Local-energy lower bounds in the Pᵉ sector of charges −3, −2, +5 with masses 1, 3, 2

Particles 1, 2 and 3 have charges −3, −2, +5 and masses 1, 3, 2, and move in continuous space. With ħ = 1,
H = p₁²/2 + p₂²/6 + p₃²/4 − 15/r₁ − 10/r₂ + 6/r₁₂,
where r₁ and r₂ are measured from particle 3 and p₃ = −p₁ − p₂.
The Pᵉ sector has L = 1 and even parity. It has no s orbitals, so its continuum starts at E∞ = −18.75, the 2p energy of the pair (1, 3), whose reduced mass is 2/3. Bound the bottom E₁ of its spectrum from below without knowing any higher level, with gaps relative to the binding energy B = E∞ − E₁.

Bounds and the final range are rounded outwards (lower ends down, upper ends up). Gaps come from the printed numbers.

Barta's inequality. Every function of the sector with L_z = 1 is A times a function of r₁, r₂, r₁₂, with wⱼ = xⱼ + iyⱼ and A = w₁z₂ − z₁w₂. Take φ = N exp(−S) with N = A, which needn't be normalizable. Writing ψ = φf gives ⟨H⟩ = ∫ |φ|² Σᵢ|∇ᵢf|²/(2mᵢ) + ⟨Hφ/φ⟩, so E₁ is at least the infimum of the local energy Hφ/φ = V + Σᵢ(ΔᵢS − |∇ᵢS|² + 2∇ᵢS·∇ᵢN/N)/(2mᵢ), as the kinetic energy annihilates N. The poles of the potential V cancel if S's slope in each distance is exactly that pair's reduced mass times its attraction, divided by 1 plus the order of N's zero where that pair meets, here (2/3) × 15/2, 1.2 × 10/2 and −0.75 × 6/2. That gives S₀ = 5r₁ + 6r₂ − 2.25r₁₂ and, with θᵢ the angle at particle i,
Hφ/φ = −37.125 + 11.25 cos θ₁ + 4.5 cos θ₂ − 15 cos θ₃.
This is least on a straight line, since a stationary triangle would need all three cosines' coefficients to share a strict sign. With particle 1, 2 or 3 in the middle it is −58.875, −45.375 or −6.375, so E₁ ≥ −58.875. Dropping the repulsion and p₃² gives −65.625, which is worse. From above, 140 Hylleraas terms give E₁ ≤ −24.4428, which sets the scale B ≈ 5.693.

Cubic corrections. Take S = S₀ + P/(ℓ² + r₁² + r₂²) with ℓ = 0.8, where the cubic P leaves those slopes unchanged wherever two particles meet. Hφ/φ is concave in P, so the best P solves a convex problem. Its terms were dropped one at a time, always the one least missed on a sample of triangles. The table admits them in the reverse order, and gives the best bound so far:
term added | E₁ ≥ | gap/B
r₁₂² | −58.875 | 6.0
r₂(r₁² − r₁₂²) | −46 | 3.8
r₁³ | −40.5 | 2.8
r₂³ | −39.8 | 2.7
r₁₂³ | −39 | 2.6
r₁(r₂² − r₁₂²) | −38.3 | 2.4
[r₁r₂(r₁ + r₂ − r₁₂) + r₁₂(r₁² + r₂²)/2] | −33.04 | 1.5
r₁² | −31.87 | 1.3
r₂² | −31.21 | 1.2
r₁₂(r₁² − r₂²) | −31 | 1.2
With all the terms, ℓ = 0.1 gives −33.71, ℓ = 0.4 gives −31.57, ℓ = 2 gives −36.8 and ℓ = 4 gives −45.4.

Certificates. Clearing denominators turns Hφ/φ − E into a polynomial of degree 11, and its Bernstein coefficients are checked to be nonnegative on boxes of size and shape that cover all triangles, however large. With P's coefficients rounded, which can cost a little,
P = 1.4r₁₂² − 2.2r₂(r₁² − r₁₂²) proves E₁ ≥ −46.8;
P = 2.4r₁₂² − 1.6r₁³ − 1.6r₂³ − 0.27r₁₂³ − 1.1r₂(r₁² − r₁₂²) proves E₁ ≥ −39.3;
P = 1.1r₁² + 2r₂² + 2r₁₂² − 3.6r₁³ − 5r₂³ − 2.5r₁₂³ − 3.3r₁(r₂² − r₁₂²) − 3.6r₂(r₁² − r₁₂²) + 3.6[r₁r₂(r₁ + r₂ − r₁₂) + r₁₂(r₁² + r₂²)/2] proves E₁ ≥ −31.42. On a few triangles, the local energy of S₀ compares as follows with that for the last P, whose three parts use the unrounded slopes:
r₁, r₂, r₁₂ | Hφ/φ for S₀ | S's three slopes | V | terms linear in S | quadratic term | Hφ/φ
0.3, 0.6, 0.3 | −58.9 | 4.73, 3.82, 0.114 | −46.7 | 58.4 | −31.5 | −19.8
0.3, 1.5, 1.2 | −58.9 | 5.06, 0.696, 1.75 | −51.7 | 54.4 | −14.8 | −12.1
0.3, 1.5, 1.8 | −6.4 | 5.76, 1.58, 0.601 | −53.3 | 59.6 | −25.4 | −19.1
0.6, 0.3, 0.3 | −45.4 | 3.12, 5.90, 0.0647 | −38.3 | 47.8 | −31.1 | −21.6
0.6, 3, 3 | −33.1 | 5.62, 0.788, 0.905 | −26.3 | 28.6 | −25.5 | −23.2
1.2, 1.5, 0.3 | −58.9 | 4.11, 2.42, −0.794 | 0.83 | 7.51 | −23.16 | −14.82
1.5, 0.6, 1.2 | −37.9 | 1.04, 5.57, 1.60 | −21.7 | 19.6 | −17.9 | −20.0
1.8, 2.4, 3 | −26.8 | 3.91, 1.73, 1.13 | −10.5 | 6.1 | −16.8 | −21.2

What holds the cubic bound down at ℓ = 0.8. The dual optimum (uncertified) is a distribution over the triangles where Hφ/φ is least. Each row merges nearby triangles and shows the heaviest:
weight | r₁, r₂, r₁₂
62% | 0.520, 0.565, 0.832
16% | 0.236, 0.236, ≈ 0 (flat)
8% | 0.518, 0.048, 0.470 (flat)
8% | infinitely large, as 1.00 : 1.00 : ≈ 0 (flat)
5% | infinitely large, as ≈ 0 : 1.00 : 1.00 (flat)
1% | ≈ 0, 0.537, 0.537 (flat)
< 1% | all others

Higher degrees. Take S = S₀ + P/(ℓ² + r₁² + r₂²)ⁿ, with P of degree 2n + 1 and ℓ from a coarse scan:
n | coefficients | ℓ | E₁ ≥ | gap/B | seconds
1 | 10 | 0.8 | −31 | 1.2 | 1
2 | 40 | 0.5 | −25.169 | 0.13 | 10
3 | 98 | 0.5 | −24.5232 | 0.014 | 60
So −24.5232 ≤ E₁ ≤ −24.4428. The binding energy lies between 5.6928 and 5.7732.